The size of the ground state of a power plus a logarithm, from energies alone

In the continuum in three dimensions, H = −∇² + V(r) (ħ = 1, mass ½), with V(r) = r² − 15 ln r. Without its wavefunction, bound the ground state's kinetic energy ⟨T⟩, ⟨r²⟩, ⟨1/r⟩, the probability P of r < 3, and the polarizability α, defined by the second-order shift −½αF² under a potential Fz. Each gap is relative to the middle of its interval.

Bounds are rounded outwards (lower ones down, upper ones up), and the least transition energy Δ is rounded down. Gaps and other percentages come from the printed numbers.

Validated node counts give −6.1814763 < E < −6.1814762 for the ground state, and put the lowest p level above −5.8922507. So every dipole transition costs at least Δ = 0.289225. The Thomas–Reiche–Kuhn sum Σ(Eₙ − E)|⟨n|z|0⟩|² = 1 then gives ⟨r²⟩ ≤ 3/Δ ≤ 10.373 and ⟨T⟩ ≥ 3Δ/4 ≥ 0.21691 (Bertlmann–Martin).

For any f, the ground-state energy E(δ) of H + δf is concave in δ, with slope ⟨f⟩ at 0. So ⟨f⟩ lies between (E(δ) − E)/δ and (E − E(−δ))/δ, which need only lower bounds on E(±δ) and the upper bound on E. A numerical wavefunction was used to choose the size of δ, but any δ gives valid bounds.

For f = T, which changes the mass:
δ | E(δ) above | lower | E(−δ) above | upper | gap
0.1 | −6.11076 | 0.707 | −6.25573 | 0.743 | 5.0%
0.02 | −6.1670665 | 0.7204 | −6.1960268 | 0.7276 | 0.99%
0.004 | −6.1785832 | 0.7232 | −6.1843750 | 0.7247 | 0.21%

For f = r²:
δ | E(δ) above | lower | E(−δ) above | upper | gap
0.01 | −6.099627 | 8.184 | −6.264112 | 8.264 | 0.97%
0.002 | −6.1650440 | 8.216 | −6.1979399 | 8.232 | 0.19%
0.0004 | −6.1781873 | 8.2222 | −6.1847665 | 8.2258 | 0.044%

For f = 1/r:
δ | E(δ) above | lower | E(−δ) above | upper | gap
0.2 | −6.106738 | 0.3736 | −6.256427 | 0.3748 | 0.32%
0.04 | −6.1665117 | 0.37411 | −6.1964493 | 0.37433 | 0.059%
0.008 | −6.1784827 | 0.374187 | −6.1844702 | 0.374250 | 0.017%

For P, f is 1 inside r = 3 and 0 outside:
δ | E(δ) above | lower | E(−δ) above | upper | gap
0.1 | −6.11877 | 0.627 | −6.24530 | 0.639 | 1.9%
0.02 | −6.1688444 | 0.6315 | −6.1941527 | 0.6339 | 0.38%
0.004 | −6.1789463 | 0.63247 | −6.1840080 | 0.63295 | 0.076%

From ⟨T⟩ ≤ 0.7247, Heisenberg's inequality gives ⟨r²⟩ ≥ 2.25/⟨T⟩ ≥ 3.1047, and its Coulomb version gives ⟨1/r⟩ ≤ √⟨T⟩ ≤ 0.85130. The first is exact for a Gaussian and the second for an exponential. At the uncertified true values, ⟨T⟩ ≈ 0.72397, ⟨r²⟩ ≈ 8.2240 and ⟨1/r⟩ ≈ 0.37422, these two inequalities miss by 62% and 127%, while the sum rule misses ⟨r²⟩ by 26% and ⟨T⟩ by 70%.

Altogether 8.2222 ≤ ⟨r²⟩ ≤ 8.2258. Since α = 2Σ|⟨n|z|0⟩|²/(Eₙ − E), Cauchy–Schwarz with the sum rule gives α ≥ ⟨r²⟩²/4.5 ≥ 15.0 (Kirkwood), and replacing each denominator by Δ gives α ≤ 2⟨r²⟩/(3Δ) ≤ 19.0.

The same steps for other parameters, each with its own small δ:
- V = r² − 0.2 ln r has Δ = 1.9341 and 1.450 ≤ ⟨T⟩ ≤ 1.453, so 1.548 ≤ ⟨r²⟩ ≤ 1.552, which miss the uncertified 1.5510 by 0.19% and 0.064%. Concavity gives ⟨r²⟩ ≥ 1.549, so 0.533 ≤ α ≤ 0.535.
- V = r² − ln r has Δ = 1.6875 and 1.265 ≤ ⟨T⟩ ≤ 1.276, so 1.763 ≤ ⟨r²⟩ ≤ 1.778, which miss the uncertified 1.7744 by 0.64% and 0.20%. Concavity gives ⟨r²⟩ ≥ 1.772, so 0.697 ≤ α ≤ 0.703.
- V = r² − 4 ln r has Δ = 1.0045 and 0.7533 ≤ ⟨T⟩ ≤ 0.8809, so 2.554 ≤ ⟨r²⟩ ≤ 2.987, which miss the uncertified 2.8803 by 11% and 3.7%. Concavity gives ⟨r²⟩ ≥ 2.877, so 1.83 ≤ α ≤ 1.99.